From density inequalities to an energy bound: Th¹⁵⁺

The thorium ion Th¹⁵⁺ has 75 electrons and a fixed nucleus, with H = Σᵢ(−½∇ᵢ² − 90/rᵢ) + W (continuum, nonrelativistic, atomic units), where W sums 1/rᵢⱼ over 2775 pairs. A state with density ρ has kinetic energy T ≥ K∫ρ^(5/3) with K = 2.235 (Lieb–Thirring, with Frank, Hundertmark, Jex and Nam's constant), and ⟨W⟩ ≥ D(ρ) − C∫ρ^(4/3) with C = 1.68 (Lieb–Oxford), where D is the Hartree energy. Use them to bound Th¹⁵⁺'s lowest energy E.

Bounds are rounded outwards (lower ones down, upper ones up). Gaps and percentages come from the printed numbers.

The Hartree–Fock determinant [Xe] 4f¹⁴ 5d⁷ ⁴F gives E ≤ −24294. It has T = 24294 against K∫ρ^(5/3) = 18070, and a repulsion 407 below its Hartree energy against the allowance C∫ρ^(4/3) = 891 (ρ spherically averaged). So Lieb–Thirring gives away 6224, or 26% of T, and Lieb–Oxford 484.

Without W, Lieb–Thirring gives E ≥ −1.471 × 90² × 75^(1/3) ≥ −50248, where the exact shells give −90²(2/2 + 8/8 + 18/18 + 32/32 + 15/50) ≥ −34830. To keep W, use D(ρ) ≥ ∫Vρ − D(σ), which drops D(ρ − σ) ≥ 0. Here σ is a sum of Gaussians of charges q and radii a, with the potential V = Σq erf(r/a)/r. Then E ≥ 75μ − D(σ) + ∫min[Kρ^(5/3) − Cρ^(4/3) − (90/r − V + μ)ρ], minimized over ρ at each point. With (q, a) = (1.6, 0.0081), (8.5, 0.039), (25.1, 0.12), (39.5, 0.36) and μ = −16, E ≥ −36949. That is still 2119 below the bare shells.

Instead, apply Lieb–Thirring only to a share ε of T, just to tame the concave term, and keep the rest exact. As f(ρ) = εKρ^(5/3) − Cρ^(4/3) ≥ −C²ρ/(4εK), that costs about εT + 75C²/(4εK) = 24294ε + 23.7/ε, which suggests ε ≈ 0.031. The full bound is best at ε = 0.031, which leaves 75 electrons in h = −0.4845∇² − 90/r + V − C²/(0.124K), a shift of about 10.2. Then (q, a) = (1.2, 0.0094), (5.1, 0.037), (14.6, 0.1), (32.6, 0.27), (21.6, 0.65) gives D(σ) ≤ 8837.28 (the unrounded sum of self-energies near 61.1, 280, 850, 1570, 286 and cross terms near 181, 197, 163, 45.0, 788, 688, 191, 1865, 541, 1129) and, per electron, the lower bounds 1s² −3626.79, 2s² −636.90, 2p⁶ −615.25, 3s² −171.70, 3p⁶ −161.37, 3d¹⁰ −142.19, 4s² −55.94, 4p⁶ −51.30, 4d¹⁰ −42.71, 4f¹⁴ −30.94, 5s² −26.26, 5p⁶ −24.49, 5d⁷ −21.40, so E ≥ −16581.60 − 8837.28 ≥ −25419.

A better line under f is a tangent to its convex envelope g, taken at the local value of σ: f(ρ) ≥ g(σ) + g′(σ)(ρ − σ). For ε = 0.044, g = f above ρ = (C/(2εK))³ = 623, where the determinant has about 20 electrons. Now h = −0.478∇² − 90/r + V + g′(σ), with (q, a) = (0.14, 0.0048), (1.2, 0.011), (5.2, 0.039), (14.3, 0.1), (33.3, 0.27), (20.9, 0.65). The tables give its terms at a few radii (adding V's parts as rounded), and then its filled levels beside the unscreened ones.

r | σ | V | g′(σ)
0.01 | 91400 | 14 + 96 + 147 + 161 + 139 + 36 = 593 | 232
0.03 | 11500 | 5 + 40 + 125 + 157 + 139 + 36 = 502 | 32.9
0.1 | 1240 | 1 + 12 + 52 + 121 + 133 + 36 = 355 | −5.15
0.3 | 99.8 | 0.5 + 4.0 + 17.3 + 47.7 + 98.1 + 33.9 = 201.5 | −7.18
1 | 1.28 | 0.1 + 1.2 + 5.2 + 14.3 + 33.3 + 20.3 = 74.4 | −7.18

subshell | electrons | −90²/(1.912n²) | determinant's orbital energy | level ≥
1s | 2 | −4236 | −3561 | −3494.64
2s | 2 | −1059 | −629 | −619.94
2p | 6 | −1059 | −607 | −601.20
3s | 2 | −471 | −167 | −166.87
3p | 6 | −471 | −156 | −157.62
3d | 10 | −471 | −137 | −140.07
4s | 2 | −265 | −49.9 | −52.56
4p | 6 | −265 | −45.1 | −48.21
4d | 10 | −265 | −36.2 | −39.97
4f | 14 | −265 | −23.9 | −28.45
5s | 2 | −169 | −18.1 | −23.29
5p | 6 | −169 | −16.1 | −21.60
5d | 7 | −169 | −12.7 | −18.58

With D(σ) ≤ 8894.28 (the unrounded sum of self-energies near 1.63, 52.2, 277, 816, 1638, 268 and cross terms near 15.8, 20.9, 22.6, 19.5, 5.08, 174, 192, 167, 43.5, 782, 716, 188, 1866, 513, 1116) and ∫[σg′(σ) − g(σ)] ≤ 298.27, E ≥ −16015.14 − 8894.28 − 298.27 ≥ −25208. Other shares, with σ refitted, give:

ε | constant shift: E ≥ | tangent: E ≥ | gain
0.01 | −26500 | −26495 | 5
0.02 | −25562 | −25507 | 55
0.09 | −26517 | −25401 | 1116
0.2 | −29982 | −26146 | 3836

Evaluating each step in the determinant splits the gap (uncertified):

step | constant, ε = 0.031 | tangent, ε = 0.044
Lieb–Oxford | 484 | 484
Lieb–Thirring on εT | 193 | 274
replacing f by a line | 433 | 146
D(ρ − σ) | 1 | 2
the rest (orbital relaxation, mesh and rounding) | 14 | 8

The pointwise, constant and tangent bounds miss the determinant by 52%, 4.6% and 3.8% of its energy. In the last, Lieb–Oxford causes 53% of the gap. The bound −25208 closes 91% of the bare shells' gap. Onsager's smearing, which needs no share of T, gives the best bound, E ≥ −24687. The pointwise, constant and tangent bounds took 0.5, 0.9 and 7 seconds, but the constant one started from the σ of Onsager's bound, which took 6.